Bounds on the hydrogen-migration energies of HBP⁻

HBP⁻ lies in the yz plane, with z pointing from B to P and H on the +y side. The geometries, and the symmetries whose lowest states are wanted, are (each labelled in its own group):
∠HBP | B–H | B–P | state | configuration
50° | 1.71 Å | 1.80 Å | ¹A′ in Cs | 6a′² 7a′² 8a′² 2a″² 9a′²
70° | 1.32 Å | 1.75 Å | ¹A′ in Cs | 6a′² 7a′² 8a′² 2a″² 9a′²
90° | 1.25 Å | 1.73 Å | ¹A′ in Cs | 6a′² 7a′² 8a′² 2a″² 9a′²
180° | 1.21 Å | 1.68 Å | ¹A₁ in C₂v | 5σ² 6σ² 7σ² 2π⁴

At each geometry Ĥ is the Coulomb Hamiltonian of 10 electrons (12 more are frozen) in 9 orbitals: the highest occupied orbitals of restricted Hartree–Fock in aug-cc-pVDZ, and the virtual combinations that complete the STO-3G space by largest overlap. Its rounded integrals define a finite-basis problem, not the continuum one. Bound the energy differences, in mEh, from k Lanczos steps on each Hartree–Fock (HF) determinant. Bounds are rounded outwards. Widths are taken from the printed bounds; other table entries, intermediate steps and diagnostics use unrounded values.

As exceptions, Ritz differences, bounds on differences and percentages based on them come from bounds that are already rounded. The percentage after “at least” is rounded down.

Count each spectrum from its own HF energy (−365.988 Eh at 180°), so that the first Lanczos element is a₁ = 0. Later diagonal elements are a_k, and off-diagonal ones b_k. β is the second level rounded down, proved by an untimed Cholesky factorization of the whole matrix with its lowest state lifted. Percentages are the largest uncertified weights of excitations.
∠HBP | HF energy | states | second level | β | largest part of b₁² | b₁ | a₂ | b₂
50° | 67.16271 | 2744 | 90% 9a′ → 10a′ | 147 | 7.2% 8a′² → 11a′² | 291.20 | 1374.15 | 622.62
70° | 82.70013 | 2744 | 81% 9a′ → 10a′ | 85 | 6.2% 8a′ 2a″ → 10a′ 3a″ | 308.11 | 1444.27 | 664.08
90° | 77.85373 | 2744 | 70% 9a′ → 10a′ | 95 | 7.6% 2a″ 9a′ → 10a′ 3a″ | 328.09 | 1463.25 | 702.27
180° | 0 | 1436 | 94% 2π → 3π | 195 | 27% 2π² → 3π² | 336.97 | 1562.38 | 702.47

The lowest Ritz value U is an upper bound, and Temple's U − σ²/(β − U) a lower one. Lehmann's, the best from the same moments, is the lowest level after adding the diagonal element that makes β an eigenvalue. Take k = 2. At 180°, U = 1562.38/2 − √(1562.38²/4 + 336.97²) ≈ −69.58, with the residual σ = 702.47×69.58/√(336.97² + 69.58²) = 142.05, so Temple gives −69.58 − 142.05²/264.58 ≈ −145.9. Lehmann's extra element is 195 + 702.47²/(1562.38 − 195 + 336.97²/195) = 448.1, which gives −133.9. At 70°, U = 1444.27/2 − √(1444.27²/4 + 308.11²) ≈ −62.98, with the residual σ = 664.08×62.98/√(308.11² + 62.98²) = 132.99, so Temple gives −62.98 − 132.99²/147.98 > −182.6. Lehmann's extra element is 85 + 664.08²/(1444.27 − 85 + 308.11²/85) = 263.1, which gives −164.5.

To enclose the difference between 70° and 180° (uncertified, 87.82), start from that of the HF energies, add a bound on the first one's correlation energy, and subtract the opposite bound on the second's. The correlation energies shown use Lehmann's bound:
k | ms | correlation, 180° | correlation, 70° | Ritz difference (no bound) | Temple | Lehmann | width/difference
1 | 11 | [−582.4, 0] | [−1116.9, 0] | 82.7 | [−1034.2, 665.2] | [−1034.2, 665.2] | 19
2 | 22 | [−133.9, −69.5] | [−164.5, −62.9] | 89.3 | [−30.4, 165.8] | [−12.3, 153.8] | 1.9
3 | 33 | [−94.4, −78.7] | [−97.6, −71.5] | 89.90 | [53.1, 112.0] | [63.8, 105.7] | 0.48
4 | 44 | [−86.5, −81.3] | [−84.4, −74.1] | 89.90 | [71.7, 98.7] | [79.6, 95.2] | 0.18
6 | 64 | [−83.30, −82.52] | [−79.0, −76.3] | 88.92 | [81.32, 90.52] | [86.22, 89.71] | 0.040
8 | 87 | [−82.93, −82.74] | [−78.07, −77.23] | 88.21 | [84.99, 88.69] | [87.37, 88.41] | 0.012
10 | 110 | [−82.836, −82.801] | [−77.82, −77.54] | 87.96 | [87.041, 88.038] | [87.681, 87.997] | 0.0036
12 | 130 | [−82.817, −82.811] | [−77.722, −77.644] | 87.87 | [87.603, 87.879] | [87.789, 87.874] | 0.00097

Against the uncertified −82.81 and −77.69, the printed upper bounds at k = 4 are off by 1.51 and 3.59, which cancel to 2.08 in their difference. In the enclosure they add, along with Lehmann's 3.69 and 6.71, to 15.5 before its own rounding. The first row to prove that 70° lies above 180° is k = 3. Correlation within this space raises the difference by at least 6.1%.

∠HBP | largest weights (uncertified) | correlation, k = 12 | above 180° | kJ/mol | CCSD(T), kJ/mol
50° | 94% RHF | [−69.701, −69.691] | [80.272, 80.289] | [210.75, 210.80] | 173.2
70° | 91% RHF | [−77.722, −77.644] | [87.789, 87.874] | [230.48, 230.72] | 192
90° | 89% RHF and 1.5% 2a″ 9a′ → 10a′ 3a″ | [−89.775, −89.693] | [70.889, 70.978] | [186.11, 186.36] | 156.8
180° | 93% RHF and 3.3% 2π² → 3π² | [−82.817, −82.811] | 0 | 0 | 0

No other symmetry of the same spin in this space falls below these bounds. So in this model any path from 180° through the 70° geometry climbs at least 230.48 kJ/mol; other paths are not bounded. The last column, uncertified, correlates the valence electrons in all of aug-cc-pVDZ. It puts 70° 17% below the middle of its interval, an effect of the small space that the bounds do not cover.